Band minimum with Rashba spin–orbit coupling, in a square lattice with plane group p4

A spin-½ particle in the infinite plane has H = p² + 0.3 p₁σy − 0.3 p₂σx + V, where p₁ and p₂ are the components of −i∇ along ∇x and across it (on the side of ∇y), and

V = −0.4 C₁ − 0.3 C₂ − 0.2 C₃ − 0.2 C₄
C₁ = cos x + cos y
C₂ = cos x cos y
C₃ = cos 2x + cos 2y
C₄ = cos(2x + y) + cos(x − 2y)

Lengths are in units of a/2π and energies of (2πħ/a)²/2m, for a square of side a. Reciprocal vectors G = (h, j) have integer entries, and |G|² = h² + j². Bound its least energy E₁ over all Bloch vectors.

Bounds are rounded outwards (lower ones down, upper ones up), and squared distances are rounded up. Percentages come from the printed numbers.

Term by term, V ≥ v = −(0.4×2 + 0.3×1 + 0.2×2 + 0.2×2) = −1.9. First bound E₀, the least energy of p² + V, whose eigenfunction is positive and so fully symmetric.

function | t = p² | mean square
f₁ = 1 | 0 | 1
f₂ = cos x + cos y | 1 | 1
f₃ = cos x cos y | 2 | 1/4
f₄ = cos 2x + cos 2y | 4 | 1
f₅ = cos(2x + y) + cos(x − 2y) | 5 | 1
f₆ = cos(2x − y) + cos(x + 2y) | 5 | 1
f₇ = cos 2x cos 2y | 8 | 1/4
f₈ = cos 3x + cos 3y | 9 | 1
f₉ = cos(3x + y) + cos(x − 3y) | 10 | 1

C₁f₁ = f₂
C₂f₁ = f₃
C₃f₁ = f₄
C₄f₁ = f₅
Vf₁ = −0.4 f₂ − 0.3 f₃ − 0.2 f₄ − 0.2 f₅
C₁f₂ = f₁ + 2 f₃ + (1/2) f₄
C₂f₂ = (1/2) f₂ + (1/4) f₅ + (1/4) f₆
C₃f₂ = (1/2) f₂ + (1/2) f₅ + (1/2) f₆ + (1/2) f₈
C₄f₂ = f₃ + (1/2) f₄ + f₇ + (1/2) f₉
Vf₂ = −0.4 f₁ − 0.25 f₂ − f₃ − 0.3 f₄ − 0.175 f₅ − 0.175 f₆ − 0.2 f₇ − 0.1 f₈ − 0.1 f₉

Orthogonal to f₁ and f₂, p² + V ≥ t + v ≥ 2 − 1.9 = 0.1. So E = −0.485 is a lower bound if the Schur complement of p² + V − E on f₁ and f₂ is nonnegative. Each other function lowers that by at most the product of its couplings over t + v − E, which leaves [[a, b], [b, c]], with
a = 0.485 − 0.0225/0.585 − 0.04/2.585 − 0.04/3.585 ≥ 0.4199
c = 1.235 − 0.25/0.585 − 0.09/2.585 − 0.06125/3.585 − 0.01/6.585 − 0.01/7.585 − 0.01/8.585 ≥ 0.7517
|b| = |−0.4 − 0.075/0.585 − 0.06/2.585 − 0.035/3.585| ≤ 0.5612
As a > 0 and ac ≥ b², E₀ ≥ −0.485. From above, f₁ + u f₂ has energy (−0.8 u + 0.75 u²)/(1 + u²), and u = 0.43 gives E₀ ≤ −0.173. More functions give −0.28616 ≤ E₀ ≤ −0.28615.

Without V the least energy is min [p² − 0.3 |p|] = −0.0225, so E₁ ≥ −1.9225. Multiplying the minimizing spinor plane wave by that eigenfunction gives E₁ ≤ E₀ − 0.0225 ≤ −0.3086. Completing squares, H = (p₁ + 0.15σy)² + (p₂ − 0.15σx)² − 0.045 + V. A gauge field, even a matrix one, can't bring the kinetic energy below that of the spinor's modulus, so this diamagnetic inequality gives E₁ ≥ E₀ − 0.045 ≥ −0.3312. Or give a share s of p² to the spin terms and the rest to V, and add the two parts' least energies. These rows include the best of s = 0.1, 0.2, …, 0.9:

s | spin part ≥ | lattice part ≥ | E₁ ≥
0.2 | −0.1125 | −0.3720 | −0.4845
0.4 | −0.0563 | −0.5011 | −0.5574

V's symmetries, with the spin turned to match, and time reversal leave 1/4 of the zone, a triangle with corners Γ = (0, 0), M = (1/2, 1/2) and M′ = (1/2, −1/2). Keep 138 spinor waves, and use H ≥ p² − 0.3 |p| − 1.9 on the rest, with |p| ≥ |G| − max |k|, in a Schur complement at energy 0.5, to get a lower matrix. Cut the domain into cells, and let μ be the lower matrix's least eigenvalue at k, which is at most the lowest band there. For any point c, μ − |k − c|² is concave in k, so its least value at the corners bounds the whole cell. With rounded entries, eight triangles give E₁ ≥ −0.3320:

corners | μ there | c | squared distance to c | least difference
Γ, (1/8, 1/8), (1/4, 0) | −0.3091, −0.3200, −0.3146 | (0.14, 0.03) | 0.0205, 0.0093, 0.0130 | −0.3296
Γ, (1/4, 0), (1/8, −1/8) | −0.3091, −0.3146, −0.3200 | (0.14, −0.03) | 0.0205, 0.0130, 0.0093 | −0.3296
(1/8, −1/8), (1/4, 0), (1/4, −1/4) | −0.3200, −0.3146, −0.3039 | (0.21, −0.1) | 0.0079, 0.0116, 0.0241 | −0.3280
(1/8, 1/8), (1/4, 1/4), (1/4, 0) | −0.3200, −0.3039, −0.3146 | (0.21, 0.1) | 0.0079, 0.0241, 0.0116 | −0.3280
(1/4, −1/4), (1/2, 0), M′ | −0.3039, −0.2732, −0.2379 | (0.4, −0.21) | 0.0241, 0.0541, 0.0941 | −0.3320
(1/4, 0), (1/4, 1/4), (1/2, 0) | −0.3146, −0.3039, −0.2732 | (0.29, 0.1) | 0.0116, 0.0241, 0.0541 | −0.3280
(1/4, 0), (1/2, 0), (1/4, −1/4) | −0.3146, −0.2732, −0.3039 | (0.29, −0.1) | 0.0116, 0.0541, 0.0241 | −0.3280
(1/4, 1/4), M, (1/2, 0) | −0.3039, −0.2379, −0.2732 | (0.4, 0.21) | 0.0241, 0.0941, 0.0541 | −0.3320

Ritz's value at about (0.111, 0.111), found by the bisection below, gives E₁ ≤ −0.320153. The slack is the distance to the best upper bound, as a share of E₀ − E₁ ≈ 0.0340. Now bisect the worst cell repeatedly, each half keeping its parent's bound if that is better. Here the corner values and distances aren't rounded.

method | E₁ ≥ | slack | time
diamagnetic | −0.3312 | 32% | –
sharing, s = 0.2 | −0.4845 | 483% | –
one triangle | −0.4930 | 508% | 14 ms
eight triangles | −0.3287 | 25% | 0.2 s
30 triangles | −0.3217 | 4.6% | 0.6 s
120 triangles | −0.320176 | 0.068% | 2.6 s
500 triangles | −0.320155 | 0.0059% | 11 s

So −0.320155 ≤ E₁ ≤ −0.320153. At Γ the band is at least −0.3091, so the minimum isn't there. The spin terms gain between 1.51 and 1.52 times what they do without V. At other couplings:

spin–orbit terms times | E₀ − E₁ | without V | a near-best k
0.5 | [0.0084, 0.0085] | 0.0056 | (0.05, 0.05)
1 | [0.0339, 0.0341] | 0.0225 | (0.11, 0.11)
1.5 | [0.0778, 0.0779] | 0.0506 | (0.18, 0.18)